The Se–Cl midpoint density in SeCl from density matrices under an energy cap

SeCl has a bond of 2.15 Å, with z pointing from Se to Cl. Ĥ is the Coulomb Hamiltonian of 9 electrons (42 more are frozen) in 8 orbitals: 12σ² 5π⁴ 6π³ of Hartree–Fock (ROHF) in cc-pVTZ, and the 3 virtual combinations with the largest summed exchange integrals with them. Its rounded integrals define a finite-basis problem, not the continuum one. Energies are in mEh, with totals counted from E(ROHF) = −2859.394 Eh. The spin-averaged Fock levels are 12σ −526 (58% on Cl), 5π −511/−500, 6π −362/−218, 13σ 358 (59% on Se) and 2δ 922. Percentages are uncertified weights of orbitals on atoms and, below, of vectors in excitations i → a of the ROHF determinant (only the largest are listed).

ψ is the lowest of 588 ²B₂ states (in C₂v), and A is the Se–Cl midpoint density, the density of all electrons halfway between those nuclei (in a₀⁻³). Operators are projected on these states. Enclose ⟨A⟩ in ψ by semidefinite programs over the 319 elements of the spin-averaged one- and two-electron density matrices, given the electron number N, the spin S and an upper bound U on the energy. Only the mean of S² is imposed, which is weaker than working in the state of largest S_z. Bounds are rounded outwards. Widths are taken from the printed bounds; other table entries, intermediate steps and diagnostics use unrounded values.

The one-electron matrix of A has the rounded eigenvalues 0 (×7), 0.04966, and the frozen electrons add 0.06165. Filling the unrounded ones from either end with 5 up spins and 4 down spins gives A₋ = 0.0616 ≤ A ≤ A₊ = 0.161. Every state has ⟨O†O⟩ ≥ 0 for O ~ aa (D), a†a† (Q) and a†a (G), and ⟨O†O + OO†⟩ ≥ 0 for aaa (T1) and a†aa (T2). For O ~ a†a that keep its spin and spatial symmetry, the eigenstate ψ also obeys 5 Brillouin equations ⟨[Ĥ, O]⟩ = 0 (B) and, being the lowest, stability, ⟨[O†, [Ĥ, O]]⟩ ≥ 0 (St). So ⟨A⟩ lies between the extremes of A over all density matrices that pass these tests and have ⟨Ĥ⟩ ≤ U; no gap is needed. With U = −43.38, from full CI, verified dual solutions give these intervals, whose widths are in units of 0.000842, the distance from ROHF's 0.131633 to the uncertified true 0.130791:
conditions | largest block | seconds | energy ≥ | ⟨A⟩ | width
D and occupations ≤ 2 | 13 | 0.20 | −2910 | [0.0616, 0.1610] | 120
DQ | 13 | 0.30 | −252 | [0.0880, 0.1541] | 79
DQG | 18 | 0.75 | −51.5 | [0.1234, 0.1368] | 16
DQG + B | 18 | 0.69 | −51.5 | [0.1280, 0.1318] | 4.5
DQG + T1 + T2 | 132 | 22 | −44.35 | [0.1283, 0.1330] | 5.6
DQG + T1 + T2 + B | 132 | 21 | −44.35 | [0.1301, 0.1312] | 1.3

B removes 72% of the DQG width. It cannot raise the energy bound, since the relaxed set is closed under orbital rotations. T1 and T2 take the distance from that bound to U from 8.12 to 0.97, for which a square-root law predicts a width of 0.0134×√(0.97/8.12) ≈ 0.0046; it is 0.0047. Keeping occupations between 0 and 2, DQG + B gives [0.1248, 0.1327] without D, [0.1195, 0.1343] without Q and [0.0936, 0.1490] without G.

On states of this N and S, with the squares O†O sorted by O's spin, the DQG certificates read, with rounded multipliers, A − 0.1234 ⪰ 0.000443(U − Ĥ) + squares, whose mean in ψ includes 63% from singlet G, 20% from triplet G and 6.1% from singlet Q; and 0.1368 − A ⪰ 0.000388(U − Ĥ) + squares, whose mean in ψ includes 61% from singlet G, 20% from triplet G and 7.6% from singlet Q. DQG's extreme one-electron density matrices (uncertified) differ most in:
element | of A | at the minimum | in ψ | at the maximum
12σ–13σ | 0.02266 | −0.162 | −0.013 | 0.125
5π–6π | 0 | 0.112 | 0.033 | 0.004
6π (one orbital) | 0 | 1.029 | 1.004 | 1.008
12σ | 0.03499 | 1.958 | 1.983 | 1.975
The minimum has |⟨[Ĥ, O]⟩| = 210 for the rotation of 12σ into 13σ, and a violated doublet T2 condition, led by a†(12σ) a(12σ) a(13σ). The maximum has |⟨[Ĥ, O]⟩| = 210 for the rotation of 12σ into 13σ, and a violated doublet T2 condition, led by a†(12σ) a(12σ) a(5π).

Looser caps give these intervals, beside the extremes over genuine states under the same cap:
cap U | all ²B₂ states (uncertified) | DQG | DQG + B | DQG + B + St
none | – | [0.0616, 0.1610] | [0.0616, 0.1610] | [0.0616, 0.1610]
0 (ROHF) | [0.1143, 0.1450] | [0.1120, 0.1458] | [0.1194, 0.1349] | [0.1194, 0.1349]
−42.7 (CISD) | [0.1288, 0.1327] | [0.1231, 0.1371] | [0.1278, 0.1319] | [0.1278, 0.1319]
−43.38 (full CI) | [0.13060, 0.13098] | [0.1234, 0.1368] | [0.1280, 0.1318] | [0.1280, 0.1318]

Under the ROHF cap, DQG + B gives a narrower interval than perfect knowledge of which density matrices belong to states would. The ROHF value, 0.13163, is first excluded by DQG + T1 + T2 + B, and that proves that correlation in this space lowers ⟨A⟩ by 0.0004 to 0.0016 a₀⁻³.